Ground-state positivity for a cluster–Ising model on a triangle with a tail

Each site has a spin ½ with Pauli matrices X, Y, Z, and a string is a product of these. Without a trial state, bound ⟨O⟩ from below in every ground state, for
  (a) H = −4X₁Z₂Z₃ − 3Z₁X₂Z₃ − 4Z₁Z₂X₃Z₄ − 4Z₃X₄ + 3Z₁Z₂ − Z₁Z₃ + 2Z₂Z₃ + 2Z₃Z₄
    O = X₁Z₂Z₃
  (b) H = −2X₁Z₂Z₃ − 2Z₁X₂Z₃ − 2Z₁Z₂X₃Z₄ − 2Z₃X₄ + Z₁Z₂ + 3Z₁Z₃ + 3Z₂Z₃ + 3Z₃Z₄
    O = −Z₃Z₄

Lower bounds are rounded down. Percentages come from the rounded numbers as printed.

(a) No operator A can lower a ground state's energy E₀, so ⟨A†[H, A]⟩ = ⟨A†(H − E₀)A⟩ ≥ 0. Write Re for the Hermitian part. Squares have nonnegative means in any state. Take
  A₁ = 3Z₁ − 2iY₁Z₂Z₃
    [H, A₁] = 24iY₁Z₂Z₃ − 16Z₁ − 12X₁Z₃ + 4X₁Z₂
    Re(A₁†[H, A₁]) = −96 + 104X₁Z₂Z₃ − 24Z₁Z₂ + 8Z₁Z₃
  A₂ = X₁Z₂Z₃ − 4Z₁Z₃ + 5iY₁Z₂ − 3X₁
    A₂†A₂ = 51 − 10Z₁Z₃ − 6Z₂Z₃ − 40X₁Z₂Z₃ + 30Z₁Z₂
Let W = 5Re(A₁†[H, A₁]) + 4A₂†A₂, and compare it with O term by term:
operator | coefficient in W | in 360·O
X₁Z₂Z₃ | 5·104 + 4·(−40) = 360 | 360
Z₁Z₂ | 5·(−24) + 4·30 = 0 | 0
Z₁Z₃ | 5·8 + 4·(−10) = 0 | 0
Z₂Z₃ | 4·(−6) = −24 | 0
1 | 5·(−96) + 4·51 = −276 | 0
So 360·O = W + 276 + 24Z₂Z₃. As ⟨W⟩ ≥ 0 and no string's mean exceeds 1 in size, ⟨O⟩ ≥ (276 − 24)/360 = 7/10 = 0.7.

Numerically (uncertified) the mean is 0.881, of which the bound proves 79%.

(b) A commutator with H has mean 0 in any eigenstate. Take
  A₁ = 5Y₄ + 10iZ₃X₄ + iZ₁Z₂X₃X₄ − iZ₃Z₄
    [H, A₁] = 20iZ₁Z₂X₃X₄ − 52Y₄ + 8Z₁Z₂Y₃ − 20iZ₃Z₄ − 6Z₂Y₃X₄ − 6Z₁Y₃X₄ − 30iZ₃X₄
    Re(A₁†[H, A₁]) = −520 + 56Z₁Z₂X₃Z₄ + 80Z₁Z₂Y₃Y₄ + 56Z₃X₄ − 6Z₁Z₃ − 6Z₂Z₃ − 670Z₃Z₄ − 80Z₁Z₂X₃X₄ + 60Z₂X₃ + 60Z₁X₃
  i[H, Z₁Z₂Y₃]/2 = 2Z₃Z₄ − 2Z₁Z₂X₃X₄ + 3Z₂X₃ + 3Z₁X₃ + 3Z₁Z₂X₃Z₄, whose mean is 0
  i[H, Y₄]/2 = −2Z₁Z₂X₃X₄ + 2Z₃Z₄ + 3Z₃X₄, whose mean is 0
Let W = Re(A₁†[H, A₁]) − 20(i[H, Z₁Z₂Y₃]/2) − 19(i[H, Y₄]/2):
operator | in W | in 748·O
Z₃Z₄ | −670 − 20·2 − 19·2 = −748 | −748
Z₁Z₂X₃Z₄ | 56 − 20·3 = −4 | 0
Z₁Z₂Y₃Y₄ | 80 | 0
Z₃X₄ | 56 − 19·3 = −1 | 0
Z₁Z₃ | −6 | 0
Z₂Z₃ | −6 | 0
Z₁Z₂X₃X₄ | −80 − 20·(−2) − 19·(−2) = −2 | 0
Z₂X₃ | 60 − 20·3 = 0 | 0
Z₁X₃ | 60 − 20·3 = 0 | 0
1 | −520 | 0
So 748·O = W + 520 + 4Z₁Z₂X₃Z₄ − 80Z₁Z₂Y₃Y₄ + Z₃X₄ + 6Z₁Z₃ + 6Z₂Z₃ + 2Z₁Z₂X₃X₄. Thus ⟨O⟩ ≥ (520 − 4 − 80 − 1 − 6 − 6 − 2)/748 = 421/748 ≥ 0.5628.

Numerically the mean is 0.698, of which the bound proves 81%.